A ground-state bootstrap for a spin-½ chain with XYY, YYX, XZ, ZX and Z terms

Each site n ∈ ℤ has a spin ½, with Pauli matrices Xₙ, Yₙ, Zₙ, and

H = Σₙ [−XₙYₙ₊₁Yₙ₊₂ − YₙYₙ₊₁Xₙ₊₂ + XₙZₙ₊₁ + ZₙXₙ₊₁ + 0.25 Zₙ].

Without a trial state, bound ⟨XₙYₙ₊₁Yₙ₊₂⟩ and the energy per site, e, in every translation-invariant ground state.

Bounds are rounded outwards (lower ones down, upper ones up). Widths and percentages come from the printed bounds.

A ground state is stationary and no local operator A can lower its energy, so ⟨[H, A]⟩ = 0 and ⟨A†[H, A]⟩ ≥ 0. Here

[H, Xₙ] = 2i(0.25Yₙ + Xₙ₋₁Yₙ + YₙXₙ₊₁ + Xₙ₋₂Yₙ₋₁Zₙ + Xₙ₋₁ZₙYₙ₊₁ + Yₙ₋₁ZₙXₙ₊₁ + ZₙYₙ₊₁Xₙ₊₂),
[H, Yₙ] = 2i(−0.25Xₙ − Xₙ₋₁Xₙ + Zₙ₋₁Zₙ − XₙXₙ₊₁ + ZₙZₙ₊₁ − Yₙ₋₂Yₙ₋₁Zₙ − ZₙYₙ₊₁Yₙ₊₂),
[H, Zₙ] = 2i(−Zₙ₋₁Yₙ − YₙZₙ₊₁ − Xₙ₋₂Yₙ₋₁Xₙ + Yₙ₋₂Yₙ₋₁Yₙ − Xₙ₋₁XₙYₙ₊₁ − Yₙ₋₁XₙXₙ₊₁ − XₙYₙ₊₁Xₙ₊₂ + YₙYₙ₊₁Yₙ₊₂).

A semidefinite program over locally translation-invariant density matrices on four spins gives only ⟨XₙYₙ₊₁Yₙ₊₂⟩ ≥ −0.708. Each line adds one equation, or the real part of one inequality, rescaled and with its strings translated to the origin. It was picked for its gain and brevity, from up to 12 violated ones tried at that step. Its value at the previous optimum and the program's new bound follow. Any last steps that gained almost nothing are left out.
- A = X₂ − iX₁Y₂: ⟨2X₁ + 3Z₁ + 16X₁Z₂ + 8Z₁X₂ + 8X₁X₃ − 20X₁Y₂Y₃ − 8X₁Z₂X₃ − 12Y₁Y₂X₃ − 8Z₁X₂X₃⟩ ≤ −8 (was 14.14), and now ⟨XₙYₙ₊₁Yₙ₊₂⟩ ≥ −0.444.
- A = Y₁ + Y₂ − 2iZ₁Z₂: ⟨Z₁ + 28X₁Z₂ + 16Y₁Y₂ + 28Z₁X₂ + 16Z₁Z₃ − 20X₁Y₂Y₃ − 20Y₁Y₂X₃ − 8Y₁Y₂Z₄ − 8Z₁Y₃Y₄⟩ ≤ −16 (was 0.71), and now ⟨XₙYₙ₊₁Yₙ₊₂⟩ ≥ −0.383.
- A = Y₁ + Y₂ + 2iX₁X₂: ⟨4X₁ + 5Z₁ + 28X₁Z₂ + 16Y₁Y₂ + 28Z₁X₂ + 16X₁X₃ − 20X₁Y₂Y₃ − 20Y₁Y₂X₃ + 16Y₁Z₂Y₃⟩ ≤ −16 (was −8.18), and now ⟨XₙYₙ₊₁Yₙ₊₂⟩ ≥ −0.344.
- A = X₁Y₂: ⟨4X₁ + X₁X₂ − 4X₁Z₂ − Y₁Y₂ − 4Z₁X₃ + 4X₁X₂X₃ − 4X₁Y₂Y₃ − 4X₁Z₂Z₃ − 4X₁Y₂Z₃Y₄ + 4X₁Z₂Y₃Y₄⟩ = 0 (was 3.61), and now ⟨XₙYₙ₊₁Yₙ₊₂⟩ ≥ −0.318.

Starting afresh from ⟨XₙYₙ₊₁Yₙ₊₂⟩ ≤ 0.708:
- A = Y₁ + Y₂ − iZ₁Z₂: ⟨Z₁ + 16X₁Z₂ + 8Y₁Y₂ + 16Z₁X₂ + 8Z₁Z₃ − 8X₁Y₂Y₃ − 8Y₁Y₂X₃ − 4Y₁Y₂Z₄ − 4Z₁Y₃Y₄⟩ ≤ −8 (was −5.66), and still ⟨XₙYₙ₊₁Yₙ₊₂⟩ ≤ 0.708.
- A = X₁Y₂: ⟨4X₁ + X₁X₂ − 4X₁Z₂ − Y₁Y₂ − 4Z₁X₃ + 4X₁X₂X₃ − 4X₁Y₂Y₃ − 4X₁Z₂Z₃ − 4X₁Y₂Z₃Y₄ + 4X₁Z₂Y₃Y₄⟩ = 0 (was −2.80), and still ⟨XₙYₙ₊₁Yₙ₊₂⟩ ≤ 0.708.
- A = Y₁: ⟨X₁ + 8X₁X₂ − 8Z₁Z₂ + 4Y₁Y₂Z₃ + 4Z₁Y₂Y₃⟩ = 0 (was 3.47), and now ⟨XₙYₙ₊₁Yₙ₊₂⟩ ≤ 0.674.

Starting afresh from e ≤ 2.068:
- A = Z₁ + 3iY₁Z₂: ⟨9Z₁ + 112X₁Z₂ + 40Z₁X₂ + 24Z₁Z₃ − 84X₁Y₂Y₃ − 24X₁Z₂X₃ − 156Y₁Y₂X₃ + 24Y₁Z₂Y₃ − 24Z₁X₂X₃ − 24Y₁Y₂Z₄⟩ ≤ −24 (was 248.41), and now e ≤ 0.624.
- A = 2X₁Y₂ − iY₁Y₂: ⟨8X₁ + 5Z₁ + 28X₁Z₂ + 12Z₁X₂ + 2Z₁Z₂ − 28X₁Y₂Y₃ − 12Y₁Y₂X₃ + 8Z₁X₂Z₃ + 8Z₁Z₂X₃ − 8Z₁X₂Y₃Y₄⟩ ≤ −2 (was 24.04), and now e ≤ 0.387.
- A = Y₁ + 2Y₂ − 2iZ₁Z₂: ⟨5Z₁ + 88X₁Z₂ + 48Y₁Y₂ + 88Z₁X₂ + 48Z₁Z₃ − 52X₁Y₂Y₃ − 52Y₁Y₂X₃ − 16Y₁Y₂Z₄ − 32Z₁Y₃Y₄⟩ ≤ −48 (was 41.23), and now e ≤ 0.178.

The state may be averaged over complex conjugation and over the Pauli strings that commute with H, which settles many equations. With the remaining ones that fit the window (for single strings A within it), and the inequalities of all A on k adjacent spins, the bounds are as follows. Widths are those of e, relative to the estimate |e| ≈ 2.11412 from the trial state below.

spins | k | equations | ⟨XₙYₙ₊₁Yₙ₊₂⟩ | e | width / |e| | time
3 | 1 | 1 | −0.926 to 1 | −2.719 to 0.050 | 131% | 0.06 s
4 | 2 | 5 | −0.206 to 0.659 | −2.163 to −0.469 | 80% | 0.1 s
5 | 3 | 22 | 0.170 to 0.515 | −2.1283 to −1.038 | 52% | 2 s
6 | 3 | 94 | 0.198 to 0.470 | −2.125 to −1.056 | 51% | 34 s

A matrix-product state of bond dimension 32 has ⟨XₙYₙ₊₁Yₙ₊₂⟩ = 0.4300 and proves e ≤ −2.11412. On five spins:

conditions | ⟨XₙYₙ₊₁Yₙ₊₂⟩
equations only | −0.568 to 0.566
equations, k = 1 | −0.518 to 0.566
equations, k = 2 | −0.142 to 0.543
equations, k = 3 | 0.170 to 0.515
e ≤ −2.11412 only | 0.399 to 0.480
equations, k = 3, e ≤ −2.11412 | 0.415 to 0.463

The interval from commutators, of width 0.345, is 4.3 times wider than the one from the trial energy, of width 0.081. On five spins positivity alone gives e ≥ −2.1297, and commutators raise that to −2.1283, closing about 9% of its gap to −2.11412. Without a trial state, the best bounds are 0.198 ≤ ⟨XₙYₙ₊₁Yₙ₊₂⟩ ≤ 0.470 and −2.125 ≤ e ≤ −1.056. They come from the first table's row for six spins. The programs' certificates are not printed.